Sums of squares for a spin-½ chain with XYY, YYX, YZY, XZ and ZX terms

Each site n ∈ ℤ has a spin ½, with Pauli matrices Xₙ, Yₙ, Zₙ, and

H = Σₙ [XₙYₙ₊₁Yₙ₊₂ + YₙYₙ₊₁Xₙ₊₂ − YₙZₙ₊₁Yₙ₊₂ + XₙZₙ₊₁ + ZₙXₙ₊₁].

Bound the ground-state energy per site, e, by writing H as a constant plus squares.

Bounds are rounded outwards (lower ones down, upper ones up), but values after ≈ are rounded to the nearest. Gaps come from the printed numbers.

Term by term, e ≥ −5. Anticommuting terms do better, with a term shared among its translates where that helps: (0.5X₁Y₂Y₃ + X₁Z₂ + 0.5X₂Y₃Y₄)² = 1.5 and (Y₁Y₂X₃ − Y₂Z₃Y₄ + Z₃X₄)² = 3, so e ≥ −√1.5 − √3 ≥ −2.957.

A square A†A has a nonnegative mean, and a Pauli string's lies in [−1, 1]. Write ≃ for equality once summed over translates.
A = 3 + 2Z₃X₄ + 2X₁Y₂Y₃ has A†A = 17 + 12Z₃X₄ + 12X₁Y₂Y₃ ≃ 17 + 12Z₁X₂ + 12X₁Y₂Y₃.
B = 1 + X₂Z₃ + Y₁Y₂X₃ − Y₁Z₂Y₃ has B†B = 4 + 4X₂Z₃ + 4Y₁Y₂X₃ − 4Y₁Z₂Y₃ ≃ 4 + 4X₁Z₂ + 4Y₁Y₂X₃ − 4Y₁Z₂Y₃.
The summand of H is then ≃ (1/12) A†A + (1/4) B†B − 29/12, so e ≥ −29/12 ≈ −2.4167.

A better choice:
C = 4 + 11Z₂X₃ + 7X₁X₃ + 4X₂Y₃Y₄ − 8Y₂Z₃Y₄ has C†C = 266 + 154X₁Z₂ + 152Z₂X₃ + 56X₁X₃ + 208X₂Y₃Y₄ − 152Y₂Z₃Y₄ ≃ 266 + 154X₁Z₂ + 152Z₁X₂ + 56X₁X₃ + 208X₁Y₂Y₃ − 152Y₁Z₂Y₃.
D = 11 + 5Z₃X₄ − 4X₁X₃ + 6Y₁Y₂X₃ + 10Y₂Y₃X₄ − 5Y₂Z₃Y₄ has D†D = 323 + 100X₃Z₄ + 110Z₃X₄ − 88X₁X₃ + 132Y₁Y₂X₃ + 220Y₂Y₃X₄ − 110Y₂Z₃Y₄ ≃ 323 + 100X₁Z₂ + 110Z₁X₂ − 88X₁X₃ + 352Y₁Y₂X₃ − 110Y₁Z₂Y₃.
The summand of H is then ≃ 0.00452 C†C + 0.00284 D†D − 2.11964 + 0.01992 X₁Z₂ + 0.00056 Z₁X₂ − 0.0032 X₁X₃ + 0.05984 X₁Y₂Y₃ + 0.00032 Y₁Y₂X₃ − 0.00056 Y₁Z₂Y₃, so e ≥ −2.20404, after subtracting the sizes of the leftover strings.

A better choice:
E = 3 + 2Y₂Y₃ + 8Z₂X₃ + 4X₁X₃ + 4X₂Y₃Y₄ − 6Y₂Z₃Y₄ has E†E = 145 + 64X₁Z₂ + 32X₂Z₃ + 12Y₂Y₃ + 96Z₂X₃ + 24X₁X₃ + 120X₂Y₃Y₄ − 100Y₂Z₃Y₄ ≃ 145 + 96X₁Z₂ + 12Y₁Y₂ + 96Z₁X₂ + 24X₁X₃ + 120X₁Y₂Y₃ − 100Y₁Z₂Y₃.
F = 7 − 5Y₂Y₃ − Z₂X₃ + 4Z₃X₄ − 2X₁X₃ + 4Y₁Y₂X₃ + Y₂Z₃Y₄ has F†F = 112 + 4X₁Z₂ + 10X₂Z₃ − 70Y₂Y₃ − 14Z₂X₃ + 56Z₃X₄ − 28X₁X₃ + 56Y₁Y₂X₃ + 2X₂Y₃Y₄ + 14Y₂Z₃Y₄ ≃ 112 + 14X₁Z₂ − 70Y₁Y₂ + 42Z₁X₂ − 28X₁X₃ + 2X₁Y₂Y₃ + 56Y₁Y₂X₃ + 14Y₁Z₂Y₃.
G = 10 − Z₂X₃ + 3Z₃X₄ − 3X₁X₃ + 5Y₁Y₂X₃ + 8Y₂Y₃X₄ − 3Y₂Z₃Y₄ + 3Y₃Y₄X₅ has G†G = 226 + 6X₁Z₂ − 20Z₂X₃ + 48X₃Z₄ + 60Z₃X₄ − 60X₁X₃ + 100Y₁Y₂X₃ − 6X₂Y₃Y₄ − 16X₂Z₃X₄ + 160Y₂Y₃X₄ − 60Y₂Z₃Y₄ + 18X₃Z₄X₅ + 60Y₃Y₄X₅ ≃ 226 + 54X₁Z₂ + 40Z₁X₂ − 60X₁X₃ − 6X₁Y₂Y₃ + 2X₁Z₂X₃ + 320Y₁Y₂X₃ − 60Y₁Z₂Y₃.
The summand of H is then ≃ 0.0085 E†E + 0.0015 F†F + 0.00287 G†G − 2.04912 + 0.00802 X₁Z₂ + 0.003 Y₁Y₂ + 0.0062 Z₁X₂ + 0.0102 X₁X₃ − 0.00578 X₁Y₂Y₃ − 0.00574 X₁Z₂X₃ − 0.0024 Y₁Y₂X₃ + 0.0012 Y₁Z₂Y₃, so e ≥ −2.09166, after subtracting the sizes of the leftover strings.

Matrix-product states of bond dimension χ give e ≤ −1.781 (χ = 2), −1.804 (χ = 4) and −1.807 (χ = 8 to 32). From its unrounded means, the best has ⟨E†E⟩ = 14.3, ⟨F†F⟩ = 14.6 and ⟨G†G⟩ = 35.6. With their weights these contribute 0.122 + 0.022 + 0.102 = 0.246 to its excess of about 0.285 over −2.09166, and the leftover strings the rest. The best product state found has −1.268, which puts the correlation energy at about 0.539. Gaps to −1.807 below are fractions of that.

A semidefinite program finds the best squares built from all strings, of limited length, in a window of sites, with leftover terms of H bounded by their size:

most factors | most sites spanned | window | strings | e ≥ | gap | time
1 | 1 | 4 | 13 | −5 | 592% | 0.02 s
1 | 1 | 12 | 37 | −5 | 592% | 0.03 s
2 | 2 | 4 | 40 | −2.137 | 61% | 0.03 s
2 | 2 | 10 | 112 | −2.056 | 46% | 0.4 s
2 | 3 | 6 | 100 | −1.863 | 10% | 0.2 s
3 | 3 | 4 | 112 | −1.890 | 15% | 0.2 s
3 | 3 | 6 | 208 | −1.820 | 2.4% | 3 s
2 | 3 | 10 | 184 | −1.851 | 8.2% | 3 s

So −1.820 ≤ e ≤ −1.807. The lower bound comes from the row (3, 3, 6), by a separate certificate that is not printed. The row (2, 3, 6) falls from −1.863 to −1.892 when the squares may not use Yₙ anywhere, −1.889 without YₙYₙ₊₁, −1.882 without YₙXₙ₊₁, −1.882 without XₙYₙ₊₁, −1.879 without YₙZₙ₊₁, −1.879 without ZₙYₙ₊₁, −1.873 without ZₙXₙ₊₁ and −1.873 without XₙZₙ₊₁. Other strings, which it uses no more than these, were not tested.

uncertified mean | best row's optimum | trial state
XₙYₙ₊₁Yₙ₊₂ | −0.424 | −0.409
YₙYₙ₊₁Xₙ₊₂ | −0.424 | −0.409
YₙZₙ₊₁Yₙ₊₂ | −0.150 | −0.161
XₙZₙ₊₁ | −0.561 | −0.575
ZₙXₙ₊₁ | −0.561 | −0.575
YₙYₙ₊₁ | 0.433 | 0.433
XₙXₙ₊₂ | 0.297 | 0.314
XₙZₙ₊₁Xₙ₊₂ | 0.687 | 0.685